The saturation field of a Heisenberg magnet on an infinite decorated chain of four sites per cell

Site i has spin sᵢ and spin vector Sᵢ (ħ = 1). H is the sum of h over all shifts of the site numbers by multiples of 4. When −BΣᵢ Sᵢᶻ is added, the fully polarized state is a ground state exactly when B ≥ B*. Enclose B* for
  (a) h = S₁·S₄ + S₂·S₄ + S₃·S₄ + S₃·S₇ + S₃·S₈ + S₄·S₇, with all spins 1/2
  (b) h = S₁·S₄ + S₂·S₄ + 2S₃·S₄ + 3S₃·S₇ + 3S₃·S₈ + 3S₄·S₇, with all spins 1/2
  (c) h = S₁·S₄ + S₂·S₄ + S₃·S₄ + S₃·S₇ + S₃·S₈ + S₄·S₇, with all spins 1
  (d) h = S₁·S₄ + S₂·S₄ + S₃·S₄ + S₃·S₇ + S₃·S₈ + S₄·S₇, with all spins 3/2

Bounds are rounded outwards (lower ones down, upper ones up). Percentages come from the rounded numbers as printed.

(a) Put nᵢ = sᵢ − Sᵢᶻ ≥ 0 and let J be the couplings. Counted from the polarized state, the energy is Σ Jnᵢnⱼ + Σ (B − Σⱼ Jsⱼ)nᵢ plus the transverse exchange. With |A|² = A†A, that exchange is the cross part of W/2, where
  W = (1/4)|4S₁⁺ + S₄⁺|² + (1/4)|4S₂⁺ + S₄⁺|² + (1/4)|S₃⁺ + 2S₄⁺ + 2S₇⁺|² + (1/4)|2S₃⁺ + S₇⁺ + 2S₈⁺|² + translates.
The rest of W is Σ κᵢSᵢ⁻Sᵢ⁺, and Sᵢ⁻Sᵢ⁺ = nᵢ(2sᵢ + 1 − nᵢ) ≤ 2sᵢnᵢ. Both W and Σ Jnᵢnⱼ are nonnegative and can be dropped. So no number of flips lowers the energy once B ≥ Σⱼ Jsⱼ + κᵢsᵢ at every site:
site | Σⱼ Jsⱼ | κᵢ | field
1 | 1/2 | 4 | 5/2
2 | 1/2 | 4 | 5/2
3 | 5/2 | 1/4 + 1 + 1 + 1/4 = 5/2 | 15/4
4 | 5/2 | 1/4 + 1/4 + 1 + 1 = 5/2 | 15/4
So B* ≤ 15/4.

One magnon, made by Σ uᵢSᵢ⁻, lowers the energy if B < Σ Jsᵢsⱼ(uᵢ − uⱼ)²/Σ sᵢuᵢ². With u = (−1, −1, 8, 4), changing sign from cell to cell,
  B* ≥ [(1/2)·5² + (1/4)·4² + (1/4)·16² + (1/2)·12²]/[1² + (1/2)·8² + (1/2)·4²] = 305/82 ≥ 3.7195.

Hence 3.7195 ≤ B* ≤ 3.75, a gap of 0.82% of the lower bound.

(b) Now
  W = (1/4)|4S₁⁺ + S₄⁺|² + (1/4)|4S₂⁺ + S₄⁺|² + |S₃⁺ + S₇⁺|² + (1/2)|S₃⁺ + 2S₈⁺|² + (2/3)|3S₄⁺ + S₇⁺|² + (1/9)|2S₃⁺ + 3S₄⁺ + 3S₇⁺|² + (2/9)|3S₃⁺ + 2S₇⁺ + 3S₈⁺|² + translates.
It is enough that B reach these fields:
site | Σⱼ Jsⱼ | κᵢ | field
1 | 1/2 | 4 | 5/2
2 | 1/2 | 4 | 5/2
3 | 7 | 1 + 1 + 1/2 + 2/3 + 4/9 + 1 + 2 + 8/9 = 15/2 | 43/4
4 | 5 | 1/4 + 1/4 + 2 + 6 + 1 + 2 = 23/2 | 43/4
So B* ≤ 43/4.

With u = (0, 0, 3, 1), changing sign from cell to cell,
  B* ≥ [(1/2)·1² + (1/2)·2² + (3/4)·6² + (3/2)·4²]/[(1/2)·3² + (1/2)·1²] = 107/10 = 10.7.

Hence 10.7 ≤ B* ≤ 10.75, a gap of 0.47% of the lower bound.

(c) Now
  W = (1/4)|4S₁⁺ + S₄⁺|² + (1/4)|4S₂⁺ + S₄⁺|² + (1/4)|S₃⁺ + 2S₄⁺ + 2S₇⁺|² + (1/4)|2S₃⁺ + S₇⁺ + 2S₈⁺|² + translates.
It is enough that B reach these fields:
site | Σⱼ Jsⱼ | κᵢ | field
1 | 1 | 4 | 5
2 | 1 | 4 | 5
3 | 5 | 1/4 + 1 + 1 + 1/4 = 5/2 | 15/2
4 | 5 | 1/4 + 1/4 + 1 + 1 = 5/2 | 15/2
So B* ≤ 15/2.

With u = (−1, −1, 8, 4), changing sign from cell to cell,
  B* ≥ [2·5² + 4² + 16² + 2·12²]/[2·1² + 8² + 4²] = 305/41 ≥ 7.4390.

Hence 7.4390 ≤ B* ≤ 7.5, a gap of 0.82% of the lower bound.

(d) Now
  W = (1/4)|4S₁⁺ + S₄⁺|² + (1/4)|4S₂⁺ + S₄⁺|² + (1/4)|S₃⁺ + 2S₄⁺ + 2S₇⁺|² + (1/4)|2S₃⁺ + S₇⁺ + 2S₈⁺|² + translates.
It is enough that B reach these fields:
site | Σⱼ Jsⱼ | κᵢ | field
1 | 3/2 | 4 | 15/2
2 | 3/2 | 4 | 15/2
3 | 15/2 | 1/4 + 1 + 1 + 1/4 = 5/2 | 45/4
4 | 15/2 | 1/4 + 1/4 + 1 + 1 = 5/2 | 45/4
So B* ≤ 45/4.

With u = (−1, −1, 8, 4), changing sign from cell to cell,
  B* ≥ [(9/2)·5² + (9/4)·4² + (9/4)·16² + (9/2)·12²]/[3·1² + (3/2)·8² + (3/2)·4²] = 915/82 ≥ 11.1585.

Hence 11.1585 ≤ B* ≤ 11.25, a gap of 0.82% of the lower bound.